Moment hierarchy for the spin-1 Heisenberg model on a four-coordinated hexagonal net, J = (1, 0.5)

Spins 1 sit on an infinite four-coordinated hexagonal net. Its 3D cell has three sites (A1 to A3), and A3(0,0,−1) is A3 shifted by (0,0,−1) cells. Each cell's six bonds form two symmetry classes:
class 1, J₁ = 1: A1–A2, A1–A3(0,0,−1), A2–A3 (making chains)
class 2, J₂ = 0.5: A1–A1(1,1,0), A2–A2(1,0,0), A3–A3(0,1,0) (making chains)
H = Σ J Sᵢ·Sⱼ counts each bond once, with ħ = 1. Bound the ground-state energy per site, e.

Bounds and proved ranges are rounded outwards (lower ends down, upper ends up), and a tiny safety margin can shift even round values. Gaps and percentages come from the printed numbers.

Let c₁, c₂ be the means of ⟨S·S⟩ over each class. Then e = c₁ + 0.5 c₂. Squares give a first bound. Their four-spin terms cancel by S×S = iS, and an unbonded pair is given its extreme S·S.
Let S be A1's spin, and L₁ the sum over A2, A3(0,0,−1) and L₂ the sum over A1(1,1,0), A1(−1,−1,0). For U = −3.77 S − L₁ − 0.46 L₂ + iS×(L₁ + 0.46 L₂) and V = 3.77 + S·(L₁ + 0.46 L₂),
  0 ≤ U†·U + V² = 42.6387 + 19.62 S·L₁ + 9.7704 S·L₂ + 3L₁² + 2.76 L₁·L₂ + 0.6348 L₂².
On average S·L₁ = 2c₁, S·L₂ = 2c₂, L₁² ≤ 6, L₁·L₂ ≤ 4 and L₂² ≤ 6, so 39.24 c₁ + 19.5408 c₂ ≥ −75.4875.
Multiplying by 0.02548 gives e ≥ −1.92343 + R, with the remainder R = 0.00017 c₁ + 0.00211 c₂ (rounded away from zero). Since c₁ ≥ −2 and c₂ ≥ −2, R ≥ −0.00456. So e ≥ −1.9280.

Any state bounds e from above. These repeat a unit along the given cell vectors, perhaps with commuting or disjoint gates on top, so that interval arithmetic can evaluate them on the infinite lattice.
optimized unit | repeated by | e ≤
twelve unentangled spins | (2,0,0) (1,0,−1) (0,2,0) | −1.2669
twelve spins with 24 commuting gates exp(−iθSᶻSᶻ), one a bond, in local axes | (2,0,0) (1,0,−1) (0,2,0) | −1.5021
two 6-site clusters | (2,0,0) (1,0,−1) (0,2,0) | −1.4648
two 6-site clusters joined by one 3-site and one 2-site gate | (2,0,0) (1,0,−1) (0,2,0) | −1.5102

The matrix ⟨P†Q⟩ over any list of operators is positive semidefinite in every state. A ground state averaged over symmetries keeps its energy, so entries can be equated under translations and 12 point operations, and many vanish or coincide by spin symmetries and time reversal. Optimizing over the remaining entries, or moments, is a semidefinite program, whose dual certificate is verified in interval arithmetic. The list is centred on A1, with 1 included, and reach is the sum of an operator's sites' distances from the centre, in bonds. For example, with A1, A2, A1(1,1,0) as sites 0 to 2, the matrix's real part, summed over components, includes
P \ Q | S₀ | S₁ | S₂ | iS₀×S₁ | iS₀×S₂
S₀ | 2 | c₁ | c₂ | −c₁ | −c₂
S₁ | c₁ | 2 | ⟨S₁·S₂⟩ | c₁ | 0
S₂ | c₂ | ⟨S₁·S₂⟩ | 2 | 0 | c₂
iS₀×S₁ | −c₁ | c₁ | 0 | 4 − c₁ − ⟨(S₀·S₁)²⟩ | 2⟨S₁·S₂⟩ − Re⟨(S₀·S₁)(S₀·S₂)⟩
iS₀×S₂ | −c₂ | 0 | c₂ | 2⟨S₁·S₂⟩ − Re⟨(S₀·S₁)(S₀·S₂)⟩ | 4 − c₂ − ⟨(S₀·S₂)²⟩

rung | operators added (how many) | moments | e ≥ | relative gap to −1.5102 | uncertified c₁, c₂ | seconds
1 | Sᵢ to reach 1 (5) | 5 | −3.0001 | 99% | −2.00, −2.00 | <0.1
2 | Sᵢ to reach 4 (125) | 176 | −2.5616 | 70% | −1.83, −1.46 | 0.1
3 | Sᵢ·Sⱼ on bonds to reach 3 (16) | 206 | −2.5616 | 70% | −1.83, −1.46 | 0.1
4 | Sᵢ×Sⱼ on bonds to reach 6 (66) | 498 | −1.6732 | 11% | −1.30, −0.75 | 0.6
5 | rank-2 SᵢSⱼ on bonds to reach 3 (16) | 498 | −1.6732 | 11% | −1.30, −0.75 | 0.5
6 | products of spins two steps apart to reach 2 (54) | 934 | −1.6522 | 9.4% | −1.29, −0.72 | 1
7 | three-spin products to reach 2 (24) | 1360 | −1.6492 | 9.2% | −1.29, −0.71 | 2
8 | Sᵢ to reach 5 (247); Sᵢ·Sⱼ on bonds to reach 7 (146); Sᵢ×Sⱼ on bonds to reach 8 (170); rank-2 SᵢSⱼ on bonds to reach 7 (146); three-spin products to reach 3 (72) | 4449 | −1.6366 | 8.4% | −1.28, −0.71 | 43
Rank 2 is the symmetric traceless part of the tensor product, and pairs two steps apart get all three products. Three-spin products live on connected triples, as Sᵢ(Sⱼ·Sₖ) and Sᵢ·(Sⱼ×Sₖ). The levels of a two-arm star require 2c₁ ≥ −3, but rungs 1, 2 and 3 have −4.00, −3.66 and −3.66. Rung 4 has −2.60.

Starting from rung 7's −1.6492, each group of operators is either dropped or extended by one shell, and the extensions' gains were used to choose rung 8:
operators | e ≥ if dropped | next reach (how many) | moments | e ≥ if extended
Sᵢ | −1.8366 | 5 (247) | 2068 | −1.6453
Sᵢ·Sⱼ on bonds | −1.6713 | 5 (52) | 1573 | −1.6491
Sᵢ×Sⱼ on bonds | −1.7500 | 7 (146) | 2206 | −1.6448
rank-2 SᵢSⱼ on bonds | −1.6492 | 5 (52) | 1573 | −1.6492
products of spins two steps apart | −1.6669 | 4 (198) | 2801 | −1.6470
three-spin products | −1.6522 | 3 (72) | 1858 | −1.6452
Dropping Sᵢ costs most, 0.1874 or 135% of that rung's gap. Of the extensions that were run, that of Sᵢ×Sⱼ on bonds gains most, 0.0044 or 3.2% of that rung's gap.

Rung 8 raises the −1.9280 worked out above to −1.6366, with a separate certificate that isn't printed. So −1.6366 ≤ e ≤ −1.5102, which is 0.2433 to 0.3697 below the unentangled state's −1.2669. Diagonalizing 9 sites with periods (1,2,0) (1,1,−1) (1,−1,0) gives an uncertified −1.6330. Minimizing and maximizing a mean under rung 7 and e ≤ −1.5102 bounds it too.
symmetry-averaged mean | rung 8, uncertified | best trial state | proved range
c₁ | −1.284 | −1.279 | −1.436 to −0.922
c₂ | −0.705 | −0.463 | −1.176 to −0.150
S·S on A1–A2(1,0,0) (2 steps) | 0.375 | not run | 0.036 to 0.532
S·S on A1–A3 (2 steps) | 0.793 | not run | 0.100 to 0.998
S·S on A1–A1(1,0,0) (3 steps) | −0.171 | not run | −0.666 to 0.260
S·S on A1–A2(0,1,0) (3 steps) | 0.106 | not run | −0.458 to 0.705
S·S on A1–A1(2,1,0) (4 steps) | 0.062 | not run | not run

At other values of J₂, rung 7 and a state with commuting gates, its repeating unit and angles chosen afresh for each row, give these bounds, beside the rung's uncertified means:
J₂ | e ≥ | e ≤ | relative gap | c₁ | c₂ | S·S on A1–A2(1,0,0)
−0.1 | −1.4612 | −1.3551 | 7.8% | −1.42 | 0.43 | −0.43
0.1 | −1.4530 | −1.3055 | 11% | −1.43 | −0.25 | 0.21
0.3 | −1.5290 | −1.3877 | 10% | −1.38 | −0.49 | 0.34
0.7 | −1.8118 | −1.6510 | 9.7% | −1.18 | −0.90 | 0.41
0.9 | −2.0053 | −1.8292 | 9.6% | −1.08 | −1.03 | 0.43
1.3 | −2.4511 | −2.2437 | 9.2% | −0.91 | −1.18 | 0.44